Order of two Bloch levels at k = (0, 0, 1) in a body-centred tetragonal lattice with space group I4̄2m

A particle in the infinite continuum has H = −∇² + V, with

V = −0.4 C₁ + C₂ + 0.3 C₃
C₁ = cos x cos z + cos y cos z
C₂ = cos x cos y
C₃ = sin 2x sin y sin z + sin x sin 2y sin z

The coordinates are the phases bᵢ·r of the conventional cell's reciprocal basis, so ∇² = ∂x² + ∂y² + 0.75∂z², with energies in units of ħ²b₁²/2m. Reciprocal vectors G = (h, j, l) have integer entries with h + j + l even, and |G|² = h² + j² + 0.75l².

At Bloch vector k = (0, 0, 1), sector A is even under (x, y, z) → (−y, −x, z) and (−x, y, −z). Sector B is even under (−y, −x, z), and odd under (−x, y, −z). Bound their lowest levels, E_A and E_B, and Δ = E_B − E_A.

Bounds are rounded outwards (lower ones down, upper ones up). Percentages and bounds on Δ come from the printed numbers.

Term by term V ≥ −(0.4×2 + 1×1 + 0.3×2) = −2.4, and subdividing the cell proves V ≥ v = −1.01.

Sector A has symmetrized waves of kinetic energy 0.75, 1, 2.75, …, of which ten are needed.

function | kinetic energy t | mean square
f₁ = cos z | 0.75 | 1/2
f₂ = cos x + cos y | 1 | 1
f₃ = cos x cos y cos z | 2.75 | 1/8
f₄ = sin x sin y sin z | 2.75 | 1/8
f₅ = cos x cos 2z + cos y cos 2z | 4 | 1/2
f₆ = cos 2x cos z + cos 2y cos z | 4.75 | 1/2
f₇ = cos 2x cos y + cos x cos 2y | 5 | 1/2
f₈ = sin 2x sin y sin 2z + sin x sin 2y sin 2z | 8 | 1/4
f₉ = sin 2x sin 2y sin z | 8.75 | 1/8
f₁₀ = sin 3x sin y sin z + sin x sin 3y sin z | 10.75 | 1/4

C₁f₁ = (1/2) f₂ + (1/2) f₅
C₂f₁ = f₃
C₃f₁ = (1/2) f₈
Vf₁ = −0.2 f₂ + f₃ − 0.2 f₅ + 0.15 f₈
C₁f₂ = f₁ + 2 f₃ + (1/2) f₆
C₂f₂ = (1/2) f₂ + (1/2) f₇
C₃f₂ = f₄ + f₉ + (1/2) f₁₀
Vf₂ = −0.4 f₁ + 0.5 f₂ − 0.8 f₃ + 0.3 f₄ − 0.2 f₆ + 0.5 f₇ + 0.3 f₉ + 0.15 f₁₀

So f₁ has energy θ = 0.75, and squared couplings (after normalization) w₂ = 0.2²×2 = 0.08, w₃ = 1²/4 = 0.25, w₅ = 0.2² = 0.04 and w₈ = 0.15²/2 = 0.01125. Orthogonal to f₁ and f₂, H ≥ t + v ≥ 2.75 − 1.01 = 1.74. So E = 0.498 is a lower bound if the Schur complement of H − E on f₁ and f₂ is nonnegative. Each other function lowers that by at most the product of its couplings over t + v − E, which leaves 1/2 × [[a, b], [b, c]], with
a = 0.252 − 0.25/1.242 − 0.04/2.492 − 0.01125/6.492 ≥ 0.0329
c = 2.004 − 0.1825/1.242 − 0.04/3.242 − 0.25/3.492 − 0.0225/7.242 − 0.01125/9.242 ≥ 1.7688
|b| = |−0.4 + 0.2/1.242| ≤ 0.239
As a > 0 and ac ≥ b², E_A ≥ 0.498. From above, f₁ + u f₂ has energy (0.75 − 0.8 u + 3 u²)/(1 + 2 u²), and u = 0.24 gives E_A ≤ 0.656.

Sector B starts at t = 0.75, 2.75, 2.75, …, of which ten are needed.

function | t | mean square
g₁ = sin z | 0.75 | 1/2
g₂ = cos x cos y sin z | 2.75 | 1/8
g₃ = cos x sin 2z + cos y sin 2z | 4 | 1/2
g₄ = cos 2x sin z + cos 2y sin z | 4.75 | 1/2
g₅ = sin 2x sin y + sin x sin 2y | 5 | 1/2
g₆ = sin 2x sin y cos 2z + sin x sin 2y cos 2z | 8 | 1/4
g₇ = cos 2x cos y sin 2z + cos x cos 2y sin 2z | 8 | 1/4
g₈ = cos 2x cos 2y sin z | 8.75 | 1/8
g₉ = sin 3x sin 2y + sin 2x sin 3y | 13 | 1/2
g₁₀ = sin 3x sin 2y cos 2z + sin 2x sin 3y cos 2z | 16 | 1/4

C₁g₁ = (1/2) g₃
C₂g₁ = g₂
C₃g₁ = (1/2) g₅ − (1/2) g₆
Vg₁ = g₂ − 0.2 g₃ + 0.15 g₅ − 0.15 g₆
C₁g₂ = (1/4) g₃ + (1/4) g₇
C₂g₂ = (1/4) g₁ + (1/4) g₄ + (1/4) g₈
C₃g₂ = (1/8) g₅ − (1/8) g₆ + (1/8) g₉ − (1/8) g₁₀
Vg₂ = 0.25 g₁ − 0.1 g₃ + 0.25 g₄ + 0.0375 g₅ − 0.0375 g₆ − 0.1 g₇ + 0.25 g₈ + 0.0375 g₉ − 0.0375 g₁₀

Here θ = 0.75, and w₂ = 1²/4 = 0.25, w₃ = 0.2² = 0.04, w₅ = 0.15² = 0.0225 and w₆ = 0.15²/2 = 0.01125. Keeping g₁ and g₂, with E = 0.611 below 2.75 − 1.01:
a = 0.139 − 0.04/2.379 − 0.0225/3.379 − 0.01125/6.379 ≥ 0.1137
c = 0.53475 − 0.01/2.379 − 0.0625/3.129 − (9/6400)/3.379 − (73/12800)/6.379 − 0.015625/7.129 − (9/6400)/11.379 − (9/12800)/14.379 ≥ 0.5068
|b| = |0.25 − 0.02/2.379 − 0.005625/3.379 − 0.0028125/6.379| ≤ 0.2395
As a > 0 and ac ≥ b², E_B ≥ 0.611. From above, g₁ + u g₂ has energy (0.75 + 0.5 u + 0.6875 u²)/(1 + 0.25 u²), and u = −0.47 gives E_B ≤ 0.632.

So far −0.045 ≤ Δ ≤ 0.134, which leaves the order open. Now let P project on a sector's n functions of least kinetic energy, listed above or not. Ritz's upper bound ignores the rest. Schur's lower bound keeps the couplings to them, but lowers V to −1.01 among them. Aronszajn's lowers W = V + 1.01 ≥ 0 to WP(PWP)⁻¹PW, and also bounds the second level, which Temple's inequality needs.

sector | n | Ritz (upper) | Schur | Aronszajn | Temple | (upper − best lower)/splitting | time
A | 1 | 0.75 | −0.13 | −0.04 | no bound | 1534% | 4 ms
A | 4 | 0.581 | 0.559 | 0.560 | 0.502 | 41% | 4 ms
A | 10 | 0.56648 | 0.56604 | 0.56605 | 0.56271 | 0.84% | 5 ms
A | 23 | 0.5661065 | 0.5660966 | 0.5660967 | 0.5659404 | 0.019% | 6 ms
A | 55 | 0.56609737 | 0.56609735 | 0.56609735 | 0.56609711 | 3.9×10⁻⁵% | 10 ms
B | 1 | 0.75 | 0.52 | 0.55 | 0.42 | 388% | 4 ms
B | 3 | 0.632 | 0.611 | 0.612 | 0.598 | 39% | 4 ms
B | 7 | 0.6194 | 0.6172 | 0.6172 | 0.6126 | 4.3% | 4 ms
B | 16 | 0.617640 | 0.617579 | 0.617579 | 0.617286 | 0.12% | 5 ms
B | 38 | 0.61758501 | 0.61758489 | 0.61758489 | 0.61758383 | 0.00023% | 10 ms

Hence 0.05148752 ≤ Δ ≤ 0.05148766, and A is lower. Among all the levels at this k (uncertified), E_A is band 2 and E_B is band 3.

First-order perturbation theory gives Δ = 0, missing the splitting. Second order gives 0.75 − 0.08/0.25 − 0.25/2 − 0.04/3.25 − 0.01125/7.25 ≈ 0.291 for A, which is provably too low, by about 534% of |Δ|. For B it gives 0.75 − 0.25/2 − 0.04/3.25 − 0.0225/4.25 − 0.01125/7.25 ≈ 0.606, which is provably too low, by about 23% of |Δ|.

Against E_B ≈ 0.617585, at n = 7 the Ritz value, 0.619349, is 0.001764 too high and the Schur bound, 0.617267, is 0.000318 too low. The omitted part of the state has mean kinetic energy 8.3 and mean potential 0.2 (uncertified), where the bound assumes −1.01. Giving every omitted function the least of their kinetic energies, 8, makes the Schur bound 0.617152, which multiplies its error by 1.4. Using the floor −2.4 instead makes the Schur bound 0.616712, which multiplies its error by 2.7.